Consistent marginals for a spin-½ chain with XIZ, ZIX, XXX, XZ and ZX terms

Each site n ∈ ℤ has a spin ½, with Pauli matrices Xₙ, Yₙ, Zₙ, and

H = Σₙ [XₙZₙ₊₂ + ZₙXₙ₊₂ − 0.25 XₙXₙ₊₁Xₙ₊₂ − XₙZₙ₊₁ − ZₙXₙ₊₁].

Bound the ground-state energy per site, e, by requiring a cluster's density matrix to look translation invariant.

Gaps and percentages come from the printed, rounded numbers, unless stated otherwise.

On sites 1…4, sharing each term equally among its copies gives

K = (1/2) (X₁Z₃ + X₂Z₄ + Z₁X₃ + Z₂X₄) − (1/8) (X₁X₂X₃ + X₂X₃X₄) − (1/3) (X₁Z₂ + X₂Z₃ + X₃Z₄ + Z₁X₂ + Z₂X₃ + Z₃X₄),

whose translates add up to H. The lowest of the 16 levels of K is −2.50084. So e ≥ −2.5009 (bounds are verified and rounded outwards). Averaged over translations, the true state has the same reduced density matrix (marginal) on sites 1, 2, 3 and on 2, 3, 4, and minimizing ⟨K⟩ under that condition raises the bound to −2.4527. To see what matters, each row below requires one more operator to have the same mean on all its copies in the cluster. Each was picked for its gain and simplicity, from up to 13 tried at that step.

operator | copies' means in the previous optimal density matrix | e ≥ | part of the full gain so far | lost if only this row is dropped (from unrounded values)
YₙYₙ₊₁ | 0.29, 0.08, 0.29 | −2.4576 | 90% | 90%
ZₙYₙ₊₁Yₙ₊₂ | −0.017, −0.081 | −2.4559 | 93% | 4%
YₙYₙ₊₁Zₙ₊₂ | −0.077, −0.010 | −2.4539 | 98% | 4%
Zₙ | −0.028, 0.020, 0.020, −0.028 | −2.4527 | 100% | 2%

The multipliers of these conditions add terms that cancel between translates. Rounded, they give the certificate

K′ = 0.5 X₁Z₃ + 0.5 X₂Z₄ + 0.5 Z₁X₃ + 0.5 Z₂X₄ − 0.125 X₁X₂X₃ − 0.125 X₂X₃X₄ − 0.34 X₁Z₂ − 0.32 X₂Z₃ − 0.34 X₃Z₄ − 0.34 Z₁X₂ − 0.32 Z₂X₃ − 0.34 Z₃X₄ + 0.2 Y₁Y₂ − 0.4 Y₂Y₃ + 0.2 Y₃Y₄ + 0.06 Z₁Y₂Y₃ − 0.06 Z₂Y₃Y₄ − 0.06 Y₁Y₂Z₃ + 0.06 Y₂Y₃Z₄ − 0.02 Z₁ + 0.02 Z₂ + 0.02 Z₃ − 0.02 Z₄.

The lowest of the 16 levels of K′ is −2.453101. So e ≥ −2.45311. The last row's −2.4527 uses the multipliers before rounding, in a separate certificate.

Matrix-product states of bond dimension χ give e ≤ −2.110 (χ = 2), −2.1413 (χ = 4) and −2.1415 (χ = 8 to 32). The best product state found has −2.0010, so the correlation energy is about 0.1405. The table's three lower bounds impose no condition, equal means for the terms of H, and equal marginals. The gap from the third to −2.1415 is given relative to the correlation energy.

cluster | states | no condition | terms of H | marginals | gap | time
1, 2, 3 | 8 | −2.463 | −2.463 | −2.463 | 229% | 0.3 s
1…4 | 16 | −2.5009 | −2.4559 | −2.4527 | 221% | 0.02 s
1…5 | 32 | −2.246 | −2.220 | −2.169 | 20% | 0.04 s
1…6 | 64 | −2.245 | −2.192 | −2.160 | 13% | 0.1 s
1…7 | 128 | −2.198 | −2.172 | −2.1506 | 6.5% | 2 s

Hence −2.1506 ≤ e ≤ −2.1415. The lower bound comes from the marginals on sites 1…7, by a separate certificate that is not printed. On sites 1…7, operators outside H close 70% of the gap left at −2.172.

uncertified mean (a selection) | optimum on 4 spins | on 7 | trial state
XₙZₙ₊₂ | −0.815 | −0.556 | −0.546
ZₙXₙ₊₂ | −0.815 | −0.556 | −0.546
XₙXₙ₊₁Xₙ₊₂ | 0.025 | 0.019 | 0.018
XₙZₙ₊₁ | 0.408 | 0.517 | 0.522
ZₙXₙ₊₁ | 0.408 | 0.517 | 0.522
YₙYₙ₊₁ | 0.168 | 0.150 | 0.139
ZₙYₙ₊₁Yₙ₊₂ | −0.021 | 0.0001 | 0.001
YₙYₙ₊₁Zₙ₊₂ | −0.021 | 0.0001 | 0.001

The optimum has entropy under 0.01 bits on sites 1…4 but 1.00 on 1, 2, 3, a drop that no translation-invariant state can have. On 1…7 the drop is 0.22 bits.

With coefficient g on O = ZₙXₙ₊₁, equal marginals within sites 1…6 and freshly optimized trial states with χ ≤ 16 give:

g | e ≥ | e ≤ | product state | gap | ⟨O⟩ at the optimum | in the trial state
−0.25 | −1.791 | −1.765 | −1.626 | 19% | 0.454 | 0.476
−0.5 | −1.908 | −1.886 | −1.751 | 16% | 0.481 | 0.496
−1 | −2.160 | −2.1415 | −2.0010 | 13% | 0.539 | 0.522
−1.5 | −2.433 | −2.407 | −2.251 | 17% | 0.552 | 0.540
−2 | −2.712 | −2.680 | −2.501 | 18% | 0.564 | 0.553